Ground state of a quantum tree with three Dirichlet ends

The wires are AB, AC of length 1; BD, DE, BO of length 2; AO, DO of length 3. On each, the Hamiltonian is −d²/dx². At an end marked O, ψ = 0. At the vertices A to E, ψ is continuous and its outgoing slopes add up to zero. Bound the lowest level λ₁.

Bounds are rounded outwards (lower ones down, upper ones up), and the tabulated energies are rounded up. Gaps come from the printed bounds.

The total length is 14, and cutting AC or DE would isolate a part from O, so rearrangement onto an interval with one free end gives λ₁ ≥ π²/784 ≥ 0.0125.

The torsion function w solves −w″ = 1. Its vertex values, named after the vertices, obey Σ(own − neighbour's)/ℓ = Σℓ/2, summed over a vertex's wires, of lengths ℓ:

14A − 6B − 6C = 15
−2A + 4B − D = 5
−2A + 2C = 1
−3B + 8D − 3E = 21
−D + E = 2

So (A, B, C, D, E) = (309, 298, 328, 384, 460)/38.

wire | ℓ | w, with x from the first end | maximum | ∫w | ∫w²
AB | 1 | 309/38 + 4x/19 − x²/2 | 8.154 at x = 4/19 | 8.07 | 65.14
AC | 1 | 309/38 + x − x²/2 | 164/19 at C | 8.46 | 71.68
BD | 2 | 149/19 + 81x/38 − x²/2 | 192/19 at D | 18.61 | 174.14
DE | 2 | 192/19 + 2x − x²/2 | 230/19 at E | 22.88 | 262.39
AO | 3 | 309/38 − 23x/19 − x²/2 | 309/38 at A | 549/38 | 86.44
BO | 2 | 149/19 − 111x/38 − x²/2 | 149/19 at B | 8.51 | 46.49
DO | 3 | 192/19 − 71x/38 − x²/2 | 192/19 at D | 17.41 | 126.88

For a positive function, the least value of −w″/w is a lower bound (Barta), so λ₁ ≥ 1/max w ≥ 0.08260. As a trial state, w gives λ₁ ≤ ∫w/∫w² ≈ 98.39/833.2, at most 0.1181.

A bound on λ₂ comes from the trace of the Green function. Between vertices it is the inverse R of the conductance matrix, and 38R has the lower triangle

A: 51
B: 30 40
C: 51 30 89
D: 18 24 18 60
E: 18 24 18 60 136

Setting ψ = 0 at all vertices lowers no level, and reduces Σ1/λₙ by T = Σℓ(Rᵤᵤ + Rᵤᵥ + Rᵥᵥ)/3 = (121 + 191 + 248 + 512 + 153 + 80 + 180)/114 = 495/38. It leaves the lowest levels π²/9 and π²/9. So 1/λ₁ ≤ T + 9/π², or λ₁ ≥ 0.07174, and 1/λ₂ ≤ T + 18/π² − 1/0.1181, or λ₂ ≥ 0.156.

With more digits, the energy of w is 98.39035/833.1620 ≈ 0.1180927, and its variance is 14/833.1620 − 0.1180927² ≈ 0.0028576. Temple's bound is 0.1180927 − 0.0028576/(0.156 − 0.1180927), so λ₁ ≥ 0.0427, no better than Barta's 0.08260. Each further step solves −v″ = w and replaces w by v. The table gives its energy and variance, and Temple's bound both with λ₂ ≥ 0.156 and with λ₂ ≥ 0.29, which an exact count of levels proves.

step | upper | variance | lower, with 0.156 | with 0.29 | smaller gap/upper | time so far
1 | 0.1181 | 0.0028576 | 0.0427 | 0.1014 | 14% | <1 ms
2 | 0.115153 | 7.1×10⁻⁵ | 0.11341 | 0.11474 | 0.36% | 1 ms
3 | 0.11484927 | 9.681×10⁻⁶ | 0.114614 | 0.114793 | 0.049% | 2 ms
4 | 0.11480313 | 1.5×10⁻⁶ | 0.1147667 | 0.1147945 | 0.0075% | 3 ms